Weighted cluster bounds for the Hubbard model on the kagome lattice at n = 5/9

Spin-½ electrons move on an infinite two-dimensional lattice with sites A, B and C in each cell. Each cell's bonds, with the far end's cell offset in brackets, are A–B, A–C, B–C, B–A(1,0), C–A(0,1), B–C(1,−1). Each site has four bonds.

  H = −Σ_bonds t T_ij + Σ_sites U d_i,

with T_ij = Σ_σ (c†_iσ c_jσ + h.c.), n_i = n_i↑ + n_i↓ and d_i = n_i↑ n_i↓. Here t = 1 and U = 1. There are n = 5/9 electrons per site, or 5/3 per cell, and e is the ground-state energy per site. How well do clusters of 2 to 9 sites, and stars, bound e from below?

Bounds are rounded outwards (lower ones down, upper ones up), and levels are rounded down unless marked “about”. Unless stated otherwise, gaps and percentages come from the printed numbers.

Single bonds. Sharing each site's terms equally among its bonds writes H as a sum of two-site operators h.
  6 per cell: h = −T_12 + 0.25(d_1 + d_2). Its covalent and even ionic singlets form [[0, −2], [−2, 0.25]]. With N = 0 to 4 electrons the lowest levels are 0, −1, 0.125 − 0.125√257 ≥ −1.8790, −0.75 and 0.5.
A bond holds N = 10/9 on average, and the cheapest mixture has N = 1 and 2, with weights 8/9 and 1/9, so e ≥ 2 × [8/9 × (−1) + 1/9 × (−1.879)] ≥ −2.1954.

Stars. Give each site its own terms, with μ = −0.8, and half of each of its bonds. Its neighbours then enter through a single orbital 2, with hopping ½√(Σt²).
  Σt² = 4 × 1², so h = −T_12 + d_1 + 0.8 n_1, with lowest levels 0, 0.4 − 0.2√29 ≥ −0.6771, −1.2792, 1.7 − 0.1√181 ≥ 0.3546 and 2.6 for N = 0 to 4.
So e ≥ [3 × (−1.2792) − 0.8 × 5/3]/3 ≥ −1.7237.

Upper bounds come from trial states. Uncorrelated sites, filled at random so as to minimize just the on-site terms, have energy 0. A Hartree–Fock state with no appreciable local spins and about equal densities on all sites gives e ≤ −1.4609. Separate strips holding 8/9 of the bonds, in matrix-product states of bond dimension 50, give e ≤ −1.3419. A gap is the distance from a lower bound to −1.4609, relative to the energy 1.4609 gained over the uncorrelated sites.

Anderson's clusters. Averaging a ground state over the lattice's symmetries keeps its energy and gives equivalent terms equal means. All sites are equivalent. So if a cluster operator h has the same total coefficient, for each type of term, as one cell of H − μ Σ n_i, then 3e − (5/3)μ = ⟨h⟩, which is at least the lowest level λ of h over all sectors of particle number and Sᶻ. Each bound has its own best μ, and a cluster's means refer to a mixture of the lowest states of h with the right density. The table gives the lower bound on e when each total is shared equally, and when the shares are optimized. Sites are named by position, so B10 is site B of cell (1,0).
row | sites | shape | bonds | largest sector | equal weights | optimized | gap | seconds
(a) | A00 B00 C00 | triangle | 3 | 9 | −2.1522 | −2.1522 | 47% | <0.1
(b) | A00 B00 C00 A01 | triangle, one dangling site | 4 | 36 | −2.1272 | −1.9895 | 36% | <0.1
(c) | A01 B01 C01 C10 A11 | two triangles | 6 | 100 | −1.8991 | −1.7226 | 18% | 0.1
(d) | A01 B01 C01 A02 C10 A11 | two triangles, one dangling site | 7 | 400 | −1.8961 | −1.6906 | 16% | 0.6
(e) | A01 B01 C01 A10 B10 C10 A11 | three triangles | 9 | 1225 | −1.9006 | −1.6318 | 12% | 1
(f) | A01 B01 C01 A02 B02 C10 A11 C11 | two triangles, 6-ring | 10 | 4900 | −1.7213 | −1.6407 | 12% | 7
(g) | A01 B01 C01 A02 C10 A11 B11 C11 | three triangles, one dangling site | 10 | 4900 | −1.8677 | −1.6317 | 12% | 39
(h) | A01 B01 C01 A10 B10 C10 A11 B11 C11 | four triangles | 12 | 15876 | −1.7959 | −1.5708 | 7.5% | 32
With equal weights (e) and (h) each lose to some smaller cluster. Optimized, (d) with 6 sites beats every equal-weight row.

Number the sites as listed, from 1. Row (b) has bonds 12 13 23 34. Its optimized weights, at μ = −0.75, round to
  h = −0.25 T_12 − 3.34(T_13 + T_23)/2 − 2.41 T_34 + 0.79(d_1 + d_2)/2 + 1.84 d_3 + 0.37 d_4 − 0.69(n_1 + n_2)/2 + 2.61 n_3 + 0.33 n_4.
With 0, 1, 2, … electrons the lowest levels are about 0.00, −2.46, −4.719, −4.720, −4.709, −4.47, −4.19, 1.17, 7.50. The proved minimum gives e ≥ [−4.7205 − 0.75 × 5/3]/3 ≥ −1.9902. A separate certificate, not shown, has less rounded coefficients, and its own minimum over all particle numbers gives −1.9895.

Row (c) has bonds 12 13 23 24 25 45. Its optimized weights, at μ = −0.75, round to
  h = −6(T_12 + T_23 + T_24 + T_25)/4 + 0.47(d_1 + d_3 + d_4 + d_5)/4 + 2.53 d_2 − 0.08(n_1 + n_3 + n_4 + n_5)/4 + 2.33 n_2.
The levels are about 0.00, −2.07, −3.918, −3.917, −3.917, −3.914, −3.83, −3.74, −3.65, 1.19, 7.50. The proved minimum gives e ≥ [−3.9180 − 0.75 × 5/3]/3 ≥ −1.7227. A separate certificate with less rounded coefficients gives −1.7226.

Row (d) has bonds 12 13 23 25 26 34 56. Its optimized weights, at μ = −1.2, round to
  h = −0.98 T_12 − 0.18 T_13 − 1.75 T_23 − 2.43(T_25 + T_26)/2 − 0.78 T_34 + 0.12 T_56 + 0.14 d_1 + 2.14 d_2 + 0.79 d_3 − 0.07 d_4 − 0.12 n_1 + 2.13 n_2 + 0.9 n_3 + 0.45 n_4 + 0.24(n_5 + n_6)/2.
The levels are about 0.00, −1.64, −3.074, −3.074, −3.074, −3.073, −3.071, −3.065, −2.99, −1.67, −0.19, 4.47, 10.20. The proved minimum gives e ≥ [−3.0741 − 1.2 × 5/3]/3 ≥ −1.6914. A separate certificate with less rounded coefficients gives −1.6906.

Row (e) has bonds 12 13 23 26 27 45 46 56 67. In its certificate, at μ = −1.38, h is the sum over rows of the coefficient times the average of the operators.
operators | equal share | mean at equal shares (uncertified) | optimized coefficient, rounded
T_ij, total −6:
  T_12, T_23, T_46, T_56 | 4/9 | 1.13 | −3.56
  T_13, T_45 | 2/9 | 1.08 | 0.39
  T_26 | 1/9 | 0.67 | −1.86
  T_27, T_67 | 2/9 | 0.78 | −0.97
d_i, total 3:
  d_1, d_3, d_4, d_5 | 4/7 | 0.06 | 0
  d_2, d_6 | 2/7 | 0.12 | 2.85
  d_7 | 1/7 | 0.02 | 0.15
n_i, total 4.14:
  n_1, n_3, n_4, n_5 | 4/7 | 0.54 | 0.79
  n_2, n_6 | 2/7 | 0.72 | 3.5
  n_7 | 1/7 | 0.29 | −0.15
The levels are about 0.00, −1.38, −2.586, −2.595, −2.598, −2.595, −2.593, −2.590, −2.588, −2.584, −2.50, −0.77, 1.13, 5.93, 11.28. The proved minimum gives e ≥ [−2.5980 − 1.38 × 5/3]/3 ≥ −1.6327. A separate certificate with less rounded coefficients gives −1.6318. Equal weights let ⟨T_12⟩ exceed ⟨T_26⟩ by 0.46, and the optimum brings both to about 0.85.

Reweighting (e) gains 0.2688, or 61% of its gap at equal weights. By the unrounded bounds of separate runs, reweighting only n_i gives 22% of that gain, only T_ij gives 15% and only d_i gives 14%. Reweighting all but n_i gives 57%, all but T_ij gives 22% and all but d_i gives 92%.

The gap 0.1709 of (e) splits among the terms of H by the difference of their uncertified means:
term | coefficient per site | mean in the bound | in the best trial state | part of the gap
T_ij | −2 | 0.8475 | 0.7690 | 0.157
d_i | 1 | 0.0633 | 0.0772 | 0.014

Result: −1.5708 ≤ e ≤ −1.4609, a gap of 7.5%. The lower bound comes from row (h), by a separate certificate that is not shown.